Extended Bose–Hubbard model on the triangular bilayer at fixed chemical potential: moment bootstrap

Each site of the infinite triangular bilayer (one layer directly above the other) holds any number of bosons, n = b†b. A site has 6 in-plane bonds and 1 interlayer bond.
H = −Σ_in-plane (b_i†b_j + h.c.) − 3 Σ_interlayer (b_i†b_j + h.c.) + ½ Σ_in-plane n_i n_j + (3/2) Σ_interlayer n_i n_j + 8 Σ n_i(n_i − 1) − 12 Σ n_i.
Bound e, the lowest energy per site over all particle numbers.

Bounds and proved ranges are rounded outwards (lower ends down, upper ends up). Gaps come from the rounded bounds.

For a first lower bound, dropping (b_i − b_j)†(b_i − b_j) ≥ 0 and n_i n_j ≥ 0 from every bond leaves 8n(n − 1) − 21n on each site. For n = 0, 1, 2, … this convex function starts 0, −21, −26, −15, 12, so e ≥ −26.

Trial states give the upper bounds −14.23 from a mean-field product with ⟨n⟩ = 1.26 and |⟨b⟩| = 1.02; −14.42 from a product of clusters of 4 sites.

The bootstrap works with the moments of a large periodic lattice's ground state, which stays a ground state when averaged over the space group, complex conjugation and the global phase. Let 1 be a neighbour of site 0 across an in-plane bond and 2 be a neighbour across an interlayer bond, and average over the choices. Then
e = −12⟨n⟩ + 8⟨b†²b²⟩ − 6⟨b₀†b₁⟩ − 3⟨b₀†b₂⟩ + (3/2)⟨n₀n₁⟩ + ¾⟨n₀n₂⟩.
Minimizing this under constraints that the ground state obeys gives a lower bound. For any operators O, the matrix ⟨O†O′⟩ is positive (positivity), and ⟨[H, O]⟩ = 0 (stationarity). As no O can lower the energy, the matrix G(O, O′) = ½⟨O†[H, O′] + O′†[H, O]⟩ is positive too (stability). For example,
G(b, b) = 12⟨n⟩ − 16⟨b†²b²⟩ + 6⟨b₀†b₁⟩ + 3⟨b₀†b₂⟩ − 3⟨n₀n₁⟩ − (3/2)⟨n₀n₂⟩
G(b†, b†) = −12 + (49/2)⟨n⟩ + 16⟨b†²b²⟩ − 6⟨b₀†b₁⟩ − 3⟨b₀†b₂⟩ + 3⟨n₀n₁⟩ + (3/2)⟨n₀n₂⟩
G(n, n) = 6⟨b₀†b₁⟩ + 3⟨b₀†b₂⟩
G(b², b²) = 8⟨b†²b²⟩ − 32⟨b†³b³⟩ + 12⟨b₀†²b₀b₁⟩ + 6⟨b₀†²b₀b₂⟩ − 6⟨b₀†²b₁†b₀²b₁⟩ − 3⟨b₀†²b₂†b₀²b₂⟩
G(b†b², b†b²) = −4⟨b†²b²⟩ − 36⟨b†³b³⟩ − 16⟨b†⁴b⁴⟩ + 12⟨b₀†²b₀b₁⟩ + 6⟨b₀†²b₀b₂⟩ − 3⟨b₀†²b₁†b₀²b₁⟩ − (3/2)⟨b₀†²b₂†b₀²b₂⟩ + 6⟨b₀†³b₀²b₁⟩ + 3⟨b₀†³b₀²b₂⟩ − 3⟨b₀†³b₁†b₀³b₁⟩ − (3/2)⟨b₀†³b₂†b₀³b₂⟩
G(b†², b†²) = −16 + 178⟨n⟩ + 184⟨b†²b²⟩ + 32⟨b†³b³⟩ − 24⟨b₀†b₁⟩ − 12⟨b₀†b₂⟩ + 24⟨n₀n₁⟩ + 12⟨n₀n₂⟩ − 12⟨b₀†²b₀b₁⟩ − 6⟨b₀†²b₀b₂⟩ + 6⟨b₀†²b₁†b₀²b₁⟩ + 3⟨b₀†²b₂†b₀²b₂⟩
G(b, b†b²) = −4⟨b†²b²⟩ − 16⟨b†³b³⟩ + 6⟨b₀†²b₀b₁⟩ + 3⟨b₀†²b₀b₂⟩ − 3⟨b₀†²b₁†b₀²b₁⟩ − (3/2)⟨b₀†²b₂†b₀²b₂⟩

The first rung is positivity for the operators 1, b₀², b₀³, and b, b† and n on site 0 and its 7 neighbours. Later rungs add stationarity and stability, which grow with the moments in use, and these groups of operators with their adjoints (not counting any that the first rung has):
hops (14 operators): b_i†b_j, n_j on bonds at site 0
far (36 operators): b within two steps
cubics (72 operators): b_i, n_i b_i, n_i b_j, b_i†b_j² on the hops' bonds
pairs (29 operators): b_i², b_i b_j there
quartics (43 operators): b_i†²b_i², b_i†²b_i b_j, n_i n_j there
integers: ⟨O†(n₀ − m)(n₀ − m − 1)O′⟩ is positive, for m = 0…3 and O of degree 2 or less
Each dual certificate is checked in interval arithmetic. Its residual is controlled by a priori bounds ⟨b†ᵏbᵏ⟩ ≤ 2.4, 3.1, 3.1, 3.0, … for k = 1, 2, …, which follow from G(bᵏ, bᵏ) ≥ 0.

Each row keeps the earlier constraints. Where there was a choice, the first column shows the gap that each candidate would leave, and the best was taken. Gaps to −14.42 are relative to the size of the best trial state's hopping energy, which is 9.42.
gap if added | added | moments | largest matrix | e ≥ | gap | seconds (other candidates excluded)
– | first rung | 13 | 9 | −20.52 | 65% | 0.03
– | stationarity and stability | 40 | 9 | −20.52 | 65% | 0.04
hops 14%, far 65%, cubics 20%, pairs 65%, quartics 50%, integers 49% | hops | 183 | 23 | −15.74 | 14% | 0.1
far 14%, cubics 8.9%, pairs 10%, quartics 7.4%, integers 14% | quartics | 415 | 66 | −15.12 | 7.4% | 0.6
far 7.4%, cubics 6.6%, pairs 7.4%, integers 7.2% | cubics | 1277 | 66 | −15.04 | 6.6% | 7
far 5.0%, pairs 6.6%, integers 6.6% | far | 1899 | 66 | −14.89 | 5.0% | 19
pairs 5.0%, integers 5.0% | integers | 1899 | 66 | −14.89 | 5.0% | 24
– | pairs | 1900 | 66 | −14.89 | 5.0% | 20
The last rung has 85 stationarity equations. Its gap is 10% without stability, 8.1% without hops, 7.1% without cubics, 6.5% without far, 5.9% without quartics and still 5.0% without any one of integers, pairs or stationarity.

Some optimal moments of the first and last rungs follow. They are uncertified, and quantities at an optimum use their unrounded values. Extremizing a moment on the last rung, with the energy held below the best trial state's, proves a range for it. A dash marks a first-rung moment that isn't in e, or a range that wasn't calculated.
moment | first rung | last rung | proved range
⟨n⟩ | 1.41 | 1.27 | 1.17 to 1.36
⟨b†²b²⟩ | 0.59 | 0.82 | 0.62 to 0.99
⟨b₀†b₁⟩ | 1.41 | 1.05 | 0.85 to 1.13
⟨b₀†b₂⟩ | 1.415 | 1.113 | –
⟨n₀n₁⟩ | 2.001 | 1.562 | –
⟨b†³b³⟩ | – | 0.235 | –
At the last optimum, G(b, b†b²)² ≤ G(b, b) G(b†b², b†b²) reads 2.22² ≤ 4.86 × 3.91. The density is strictly between 1 and 2, which excludes a Mott insulator of integer filling. In all, −14.89 ≤ e ≤ −14.42. Fitted to the last rung's moments, the operator A ≈ b₀ + 0.72n₀b₀ − 0.12 Σ_in-plane b_j − 0.88 Σ_interlayer b_j + 0.023n₀ Σ_in-plane b_j − 0.0037n₀ Σ_interlayer b_j + 0.06 Σ_in-plane n_j b_j − 0.62 Σ_interlayer n_j b_j has ⟨A†A⟩ = 0.00079 before rounding, against 1.3 for its first term alone, so its square is a nearly tight constraint.

With stationarity, stability, hops, quartics and cubics added, at other chemical potentials:
coefficient of Σ n | e ≥ | trial state's e | ⟨n⟩
−4 | −6.46 | −5.95 | 0.72 to 0.98
−8 | −10.34 | −9.78 | 0.92 to 1.19
−16 | −20.54 | −19.87 | 1.33 to 1.59
−20 | −26.86 | −26.13 | 1.54 to 1.79